Bounds on the magnetization curve of the spin-1/2 Heisenberg antiferromagnet on the bilayer triangular lattice, J = (1/4, 1)

Spins 1/2 sit on the infinite bilayer triangular lattice. Its 2D cell has two sites (A1, A2), and A1(1,0) is A1 shifted by (1,0) cells. Each cell's seven bonds form two symmetry classes:
class 1, J₁ = 1/4: A1–A1(1,0), A1–A1(0,1), A1–A1(1,−1), A2–A2(1,0), A2–A2(0,1), A2–A2(1,−1) (in a layer, making separate nets)
class 2, J₂ = 1: A1–A2 (rungs, making dimers)
H = Σ J Sᵢ·Sⱼ − h Σ Sᶻᵢ counts each bond once, with ħ = 1. Bound the ground-state energy per site e at every h ≥ 0, and the field h* at which all spins become polarized.

Decimal bounds and ranges are rounded outwards (lower ends down, upper ends up). Gaps come from the rounded bounds.

Let c₁, c₂ be the mean of ⟨S·S⟩ over each class, and m that of ⟨Sᶻ⟩. Then e = (3/4)c₁ + (1/2)c₂ − hm. A piece with total spin T has Tᶻ ≤ T, so any rising line under its levels, plotted against T, is an operator inequality in Tᶻ. Averaged over the piece's symmetry copies, it holds for these means in any state. S₁, S₂, … are a piece's spins as listed, and a sum of spins shares its letter with its quantum number.

The bond A1–A1(1,0) has levels −3/4, 1/4 at T = 0, 1, so c₁ ≥ max[−3/4, 2m − 3/4].
The bond A1–A2 likewise gives c₂ ≥ max[−3/4, 2m − 3/4].
(a) On the triangle {A1, A1(1,0), A1(0,1)}, T = S₁+S₂+S₃ gives S₁·S₂ + S₁·S₃ + S₂·S₃ = (1/2)T(T+1) − 9/8. Its lowest level for each T is −3/4, 3/4 at T = 1/2, 3/2, and Tᶻ averages to 3m. So
  3c₁ ≥ max[−3/4, (9/2)m − 3/2].
(b) On the 5-site piece {A1, A2, A1(1,0), A1(0,1), A1(1,−1)}, K = S₄+S₅, L = S₃+K, M = S₂+L and T = S₁+M give 3S₁·M + S₃·K = (3/2)T(T+1) − (3/2)M(M+1) + (1/2)L(L+1) − (1/2)K(K+1) − 3/2. Its lowest level for each T is −4, −4, 7/2 at T = 1/2, 3/2, 5/2, and Tᶻ averages to 5m. So
  11c₁ + 3c₂ ≥ max[−4, (75/2)m − 61/4].

Minimizing e under these, with c₁ ≤ 1/4, c₂ ≤ 1/4 and |m| ≤ 1/2, gives a broken line:
h | optimal c₁, c₂ | optimal m | e ≥
0 to 13/22 | −7/44, −3/4 | 0 | −87/176
13/22 to 17/8 | −1/4, −5/12 | 1/6 | −19/48 − (1/6)h
above 17/8 | 1/4, 1/4 | 1/2 | 5/16 − (1/2)h
As e is concave in h, and its slope is at least −1/2, only the corners need proof, each by a positive combination of the inequalities:
  h = 0: e = (13/44)c₂ + (3/44)(11c₁ + 3c₂) ≥ −39/176 − 3/11 = −87/176
  h = 13/22: e = (13/44)(c₂ − 2m) + (3/44)(11c₁ + 3c₂) ≥ −39/176 − 3/11 = −87/176
  h = 17/8: e = (1/2)(c₂ − 2m) + (3/8)(2c₁ − 3m) ≥ −3/8 − 3/8 = −3/4

Trial states give upper bounds. In the cone state the spins have azimuth 0° at A1, 180° at A2, advancing by 120° and 240° per cell along the axes, and one polar angle θ. So e ≤ −(7/32) sin²θ + (5/16) cos²θ − (1/2)h cos θ, which is least at cos θ = (8/17)h, up to 1.
State 1 has each class-2 bond at its lowest level with T = Tᶻ = 0: c₁ = 0, c₂ = −3/4 and m = 0, so e ≤ −3/8.
State 2 has all spins up: c₁ = 1/4, c₂ = 1/4 and m = 1/2, so e ≤ 5/16 − (1/2)h.

The pieces are added one at a time below. Gaps are relative to 0.375, the size of the trial energy at h = 0. The last column is what the inequalities allow once e is at most the trial energy, before that is rounded.
h | e ≥ from bonds | with (a) | with (b) | e ≤ | gap | m over its saturated value
0 | −0.938 | −0.563 | −0.495 | −0.375 (state 1) | 32% | ≤ 0.36
0.5 | −0.938 | −0.563 | −0.495 | −0.375 (state 1) | 32% | ≤ 0.47
1 | −0.938 | −0.563 | −0.563 | −0.375 (state 1) | 50% | ≤ 0.67
1.5 | −0.938 | −0.646 | −0.646 | −0.483 (cone) | 43% | ≤ 0.86
2 | −0.938 | −0.730 | −0.730 | −0.689 (cone) | 11% | 0.27 to 0.98

Above h = 17/8 the lower bound equals the polarized state's energy, so h* ≤ 17/8 = 2.125. The cone is lower than that state up to h = 17/8. So h* = 17/8 exactly.